Casimir bounds for spins 1 on an 11-site fragment of the face-centred cubic lattice

All 11 sites have spin s = 1. H = Σ J Sᵢ·Sⱼ over 22 bonds:
J = 3 on 1–6, 2–3, 2–5, 3–6, 3–7, 4–6, 4–9, 5–7, 6–8, 6–11, 7–8, 7–10, 7–11, 9–11
J = −1 on 1–3, 1–4, 2–7, 3–8, 5–10, 6–9, 8–11, 10–11
Bound E₀, the lowest of its 177,147 energies, by splitting H into solvable pieces.

Bounds are rounded outwards (lower ones down, upper ones up). Gaps, the slack and its shares come from the printed numbers.

If H is a sum of pieces, E₀ is at least the sum of their lowest eigenvalues. S(A) sums the spins on the sites A, so S(A)² = Σ s(s+1) + 2Σ Sᵢ·Sⱼ. Two such spins of sizes a and b, coupled to c (written a ⊗ b → c), have S(A)·S(B) = [c(c+1) − a(a+1) − b(b+1)]/2. Images are under (1 10)(2 9)(3 11)(4 5)(6 7).

Minimizing each bond, E₀ ≥ −8×1×1 − 14×3×1×(1 + 1) = −92. That would need S₆·S(1,3,4,8,11) = −5×2 = −10, below its minimum −6.

A star is a site with some of its neighbours. A linear program shares the couplings among stars:
  3 S₆·S(1,3,4,8,11) ≥ −3×1×(5 + 1) = −18; likewise S₇·S(3,5,8,10,11)
  3 S₂·S(3,5) ≥ −3×1×(2 + 1) = −9; likewise S₉·S(4,11)
  −S₁·S₃ ≥ −1×1 = −1; likewise S₁₀·S₁₁
  −S₁·S₄ ≥ −1×1 = −1; likewise S₅·S₁₀
  −S₂·S₇ ≥ −1×1 = −1; likewise S₆·S₉
  −S₃·S₈ ≥ −1×1 = −1; likewise S₈·S₁₁
So E₀ ≥ −2×18 − 2×9 − 2×1 − 2×1 − 2×1 − 2×1 = −62. Triangles such as S(1,3,6)² gain nothing. Bicliques such as S(3,11)·S(6,7,8) gain nothing.

Any state's mean energy bounds E₀ from above. A collinear state with 2, 6, 7, 9 down satisfies every bond and gives −14×3 − 8×1 = −50. In a coupled state Sᵢ acts as gᵢS(A) (projection theorem), with g = 1 at first. Joining A to B adds the energy K times the product S(A)·S(B), where K = Σ J gᵢgⱼ over the bonds between them:
  Align S(1,4) to 2: g = 1/2, inner bonds −1×1 = −1.
  Align S(3,5,8,10) to 4: g = 1/4, inner bonds −2×1×1 = −2.
  Align S(6,9) to 2: g = 1/2, inner bonds −1×1 = −1.
  S₂ with S(3,5,8,10), 1 ⊗ 4 → 3: product (12 − 2 − 20)/2 = −5, K = 2×3×(1/4) = 1.5, energy −7.5; g scales by (2 − 5)/12 = −1/4 and 5/4.
  S(2,3,5,8,10) with S₁₁, 3 ⊗ 1 → 4: product (20 − 12 − 2)/2 = 3, K = −2×1×(5/16) = −0.625, energy −1.875; g scales by (12 + 3)/20 = 3/4 and 1/4.
  S(2,3,5,8,10,11) with S₇, 4 ⊗ 1 → 3: product (12 − 20 − 2)/2 = −5, K = −1×(−3/16) + 4×3×(15/64) + 3×(1/4) = 3.75, energy −18.75; g scales by (20 − 5)/12 = 5/4 and −1/4.
  S(1,4) with S(2,3,5,7,8,10,11), 2 ⊗ 3 → 5: product (30 − 6 − 12)/2 = 6, K = −1×(75/256)×(1/2) = −75/512, energy −225/256; g scales by (6 + 6)/30 = 2/5 and 3/5.
  S(1…5,7,8,10,11) with S(6,9), 5 ⊗ 2 → 3: product (12 − 30 − 6)/2 = −12, K = 3×3×(1/5)×(1/2) + 2×3×(45/256)×(1/2) + 2×3×(3/16)×(1/2) = 2547/1280, energy −7641/320.
So E₀ ≤ −2×1 − 2 − 7.5 − 1.875 − 18.75 − 225/256 − 7641/320 < −56.882, with S = 3.

method | certified E₀ | relative gap to −59.305
22 bonds | ≥ −92.000 | 55%
+ 201 stars | ≥ −62.000 | 4.5%
+ 12 triangles | ≥ −62.000 | 4.5%
+ 17 bicliques | ≥ −62.000 | 4.5%
+ mixtures of S(A)², S(B)², S(A)·S(B) on pairs, ≤ 6 connected sites, stars or bicliques (0.3 s) | ≥ −62.000 | 4.5%
SDP, ⟨O†O⟩ ≥ 0 for O linear in the spins (30 moments, <0.1 s) | ≥ −100.001 | 69%
SDP, O quadratic (820 moments, 0.6 s) | ≥ −59.499 | 0.33%
collinear | ≤ −50.000 | 16%
coupled | ≤ −56.882 | 4.1%
matrix-product state (80 multiplets kept, S = 3, 0.8 s) | ≤ −59.305 | 0

Uncertified ⟨Sᵢ·Sⱼ⟩, averaged over images, in the matrix-product state (coupled state in brackets): 0.928 (0.908) on 1–3, 0.939 (1.000) on 1–4, −1.229 (−1.186) on 1–6, −1.313 (−1.188) on 2–3, −1.458 (−1.225) on 2–5, 0.945 (0.969) on 2–7, −1.110 (−1.152) on 3–6, −1.151 (−1.148) on 3–7, 0.967 (0.969) on 3–8, −1.170 (−1.186) on 4–6, −1.193 (−1.113) on 6–8. The last split's slack, −59.305 + 62 = 2.695, divides among its pieces by how far their means in that state (from unrounded correlations) exceed their minima:
piece | mean | minimum | share with images
3 S₂·S(3,5) | −8.313 | −9 | 51%
3 S₆·S(1,3,4,8,11) | −17.56 | −18 | 33%
−S₁·S₃ | −0.928 | −1 | 5%
−S₁·S₄ | −0.939 | −1 | 5%
−S₂·S₇ | −0.945 | −1 | 4%
−S₃·S₈ | −0.967 | −1 | 2%